Free energy of the spin-1 Ising antiferromagnet in a field on the body-centred cubic lattice

The infinite body-centred cubic lattice has a site at each integer (x,y,z). Bonds join sites that differ by (1,0,0), (0,1,0), (0,0,1) or (1,1,1). Each site has a spin σ = +1, 0 or −1. The Boltzmann weight has a factor (4/5)^(σᵢσⱼ) for each bond and 2^σᵢ for each site. Z sums these weights on a box of N sites with free boundaries. Bound p = lim (ln Z)/N, which is −βf per site.

Bounds are rounded outwards (lower ones down, upper ones up), and the gaps between them come from the printed numbers.

Label sublattices by x + y + z mod 2, and give the states +, 0, − independent probabilities (26/35, 1/5, 2/35) on sublattice 0; (4/23, 7/23, 12/23) on sublattice 1. By Gibbs–Bogoliubov, p is at least any state's entropy plus its mean log weight, here 0.8560 − 0.9540 ln(4/5) + 0.1689 ln 2, so p ≥ 1.1859.

Order the sites by z, then y, then x, and write the weight as a product of one factor W per site, which depends on that site and on a few earlier ones, its shield. Summing over the last site turns its W into a number R(shield), and so on backwards, so each site multiplies Z by between min R and max R. Moving a positive factor from some sites in one W to their translates in another leaves p unchanged, and can make R more even. Site 0 is the origin, and its shield is the first k of 1, 2, … = (−1,0,0), (0,−1,0), (0,0,−1), (−1,−1,−1), (1,−1,0), (0,1,−1), (1,0,−1), (−1,−1,0), (−1,0,−1).

With nothing moved, only the sites that interact with site 0 matter.
W = (4/5)^(σ₀σ₁ + σ₀σ₂ + σ₀σ₃ + σ₀σ₄) · 2^σ₀. The 81 sums run from R(+++0) = 1.024 + 1 + 0.977 = 3.001 to R(−−−−) = 4.883 + 1 + 0.205 = 6.088.
Hence, rounding outwards, 3.000 ≤ e^p ≤ 6.088, and 1.098 ≤ p ≤ 1.807.

At k = 4, move factors from 1 to 0; 2 to 0; 3 to 0 and 4 to 0.
W = (4/5)^(σ₀σ₁ + σ₀σ₂ + σ₀σ₃ + σ₀σ₄) · 2^σ₀ · (16/17)^(4σ₀ − σ₁ − σ₂ − σ₃ − σ₄). The 81 sums run from R(++−−) = 1.5693 + 1 + 0.6372 ≈ 3.207 to R(++++) = 0.819 + 1.274 + 1.983 = 4.076.
Hence, rounding outwards, 3.206 ≤ e^p ≤ 4.077, and 1.165 ≤ p ≤ 1.406.

Next, arbitrary moved factors are optimized for each side separately, the lower one by a local search. The upper bound is then the Markov entropy decomposition, which replaces the entropy per site by that of a site given its shield. Gaps are relative to Δ = p − 1.0986, the gain over uniformly random states, which is 0.127 at the midpoint of the best bounds.
k | shield states | p ≥ | p ≤ | gap/Δ | time
4 | 81 | 1.173 | 1.339 | 131% | 0.1 s
5 | 243 | 1.173 | 1.307 | 106% | 0.2 s
6 | 729 | 1.173 | 1.297 | 98% | 0.6 s
7 | 2,187 | 1.178 | 1.279 | 80% | 2 s
8 | 6,561 | 1.182 | 1.272 | 71% | 6 s
9 | 19,683 | 1.187 | 1.264 | 61% | 24 s

The table's lower bounds first beat the product state's at k = 9. The Bethe approximation, 1.2130, is not excluded by the bounds. At k = 5, the upper bound is 1.807 with nothing moved, 1.339 with one-site factors and 1.307 with pairs, as with all factors.

The local distribution that attains the k = 9 upper bound has, uncertified, ⟨σᵢσⱼ⟩ = −0.245 and ⟨σᵢ⟩ = 0.169, against −0.239 and 0.169 in the product state. With the weight 2^(σᵢ) changed to w^(σᵢ), w = 4/3 gives p ≤ 1.216 and w = 3 gives p ≤ 1.354. As p is convex in ln w, with slope ⟨σᵢ⟩, chords to p ≥ 1.187 prove −0.08 ≤ ⟨σᵢ⟩ ≤ 0.42, averaged over sites.